Ground-state energy of soft matter in 8 dimensions with the flat-topped repulsion exp(−(r/1.24)⁸)

Identical classical particles lie in 8 dimensions at mean density 1, with the pair energy v(r) = exp(−(r/1.24)⁸). They may coincide. Bound e₀, the infimum of the energy per particle e over all periodic configurations, with any cell and any number of particles in it.

Bounds are rounded outwards (lower ones down, upper ones up). Unless stated otherwise, gaps come from the printed bounds, and shares of the gap are rounded so that they add up.

Poisson summation gives, for any smooth and rapidly falling radial h,
e = [ĥ(0) − h(0)]/2 + ½ Σ n (v − h)(r) + ½ Σ m ĥ(k),
where n is the mean number of partners at distance r, m ≥ 0 is the Bragg intensity at |k| > 0 (1 for each reciprocal vector of a lattice), and transforms use exp(−2πik·x). The first term is Cohn and Kumar's bound if h ≤ v and ĥ ≥ 0. Numerically v̂(0) = 22.69, and v̂ dips to −0.22 at k = 1.10, so h = v isn't allowed. The E₈ crystal has its first Bragg shell at 1.414, and putting that at the dip would take (1.414/1.10)⁸ = 7.5 particles per site.

The best trial crystal from a wider scan, and four of its rivals, with each pair on a site costing v(0) = 1. Both v and e use the unrounded r, and e covers all shells, with the tail bounded.
crystal | per site | first three r (n) on other sites | v(r) | e, at most
E₈ | 3 | 1.622 (720), 2.294 (6480), 2.81 (20160) | 0.000186, <10⁻¹², <10⁻¹² | 1.0672
E₈ | 2 | 1.542 (480), 2.181 (4320), 2.671 (13440) | 0.00326, <10⁻¹², <10⁻¹² | 1.284
E₈ | 4 | 1.682 (960), 2.378 (8640), 2.913 (26880) | 1.06×10⁻⁵, <10⁻¹², <10⁻¹² | 1.506
E₈ | 5 | 1.729 (1200), 2.446 (10800), 2.995 (33600) | 6.08×10⁻⁷, <10⁻¹², <10⁻¹² | 2.01
D₈ | 5 | 1.586 (560), 2.243 (5680), 2.747 (15680) | 0.000780, <10⁻¹², <10⁻¹² | 2.22
Thick alternating slabs of two crystals do better: E₈ with 3 per site (volume 0.9 per particle, e ≤ 1.1584) and E₈ with 2 per site (volume 1.21 per particle, e ≤ 0.7354). The lever rule gives them 21/31 and 10/31 of the particles, so e₀ ≤ 1.0220.

A certificate of degree 3. With x = 0.8πr² and y = πk²/0.8, the transform takes x, x², x³ times e⁻ˣ to 4 − y, 20 − 10y + y², 120 − 90y + 18y² − y³ times 0.8^(−4) e⁻ʸ. So
h = (0.994 + 0.114x + 0.0848x² − 0.0186x³) e⁻ˣ has
ĥ = 0.8^(−4) (0.914 + 0.712y − 0.25y² + 0.0186y³) e⁻ʸ.
Interval arithmetic proves h ≤ v and ĥ ≥ 0. It's nearly tight at r = 0 (v = 1.000, h = 0.9940), r = 1.6 (v = 0.0004601, h = 0.0004560) and k = 1.36 (ĥ = 4.1×10⁻⁵). With ĥ(0) = 2.2314 it gives e₀ ≥ 0.61.

Higher degrees, verified in the same way, with the best of five widths. Gaps are relative to the upper bound. The shells (uncertified) are the first with a weight over 0.001 in the relaxed optimum, the cheapest n, m ≥ 0 that obey Poisson's formula to that degree. No configuration need have them.
degree | x/πr² | r (n) | k (m) | lower bound | gap | seconds (for that width)
3 | 0.8 | 0 (0.91), 1.599 (733) | 1.361 (388) | 0.630 | 38% | 0.03
7 | 0.8 | 0 (1.44), 1.593 (639), 2.32 (8669) | 1.274 (262), 1.855 (3546) | 0.912 | 11% | 0.05
15 | 0.8 | 0 (1.55), 1.591 (616), 2.255 (5752) | 1.258 (241), 1.784 (2253) | 0.9771 | 4.4% | 0.08
27 | 0.8 | 0 (1.56), 1.59 (614), 2.249 (5534) | 1.258 (240), 1.779 (2163) | 0.9815 | 4.0% | 0.2
41 | 1.5 | 0 (1.56), 1.59 (614), 2.249 (5529) | 1.258 (240), 1.778 (2161) | 0.9816 | 4.0% | 0.3
So 0.9816 ≤ e₀ ≤ 1.0220.

The gap, from unrounded values, shell by shell in the best trial state (within a slab, m is multiplied by its density):
crystal, per site | shell | n or m | share of gap
E₈, 3 | r = 0 | 2 | under 0.1%
E₈, 3 | r = 1.601 | 720 | 15.9%
E₈, 3 | k = 1.249 | 267 | 2.2%
E₈, 3 | k = 1.766 | 2400 | 0.8%
E₈, 2 | r = 0 | 1 | under 0.1%
E₈, 2 | r = 1.579 | 480 | 7.1%
E₈, 2 | k = 1.266 | 198 | 0.7%
E₈, 2 | k = 1.791 | 1785 | 0.2%
The density difference between the slabs, which is intensity near k = 0, supplies 71.0%. Farther shells supply 2.1%.

The last h also proves e₀ ≥ 1.4816ρ − 0.5 at every density ρ. If no two particles are closer than r₀, h ≤ v is only needed beyond it, and degree 41 gives e ≥ 0.9858 for r₀ = 0.05, e ≥ 0.9982 for r₀ = 0.1 and e ≥ 1.0498 for r₀ = 0.2. So no configuration that keeps all particles 0.2 apart can reach e₀.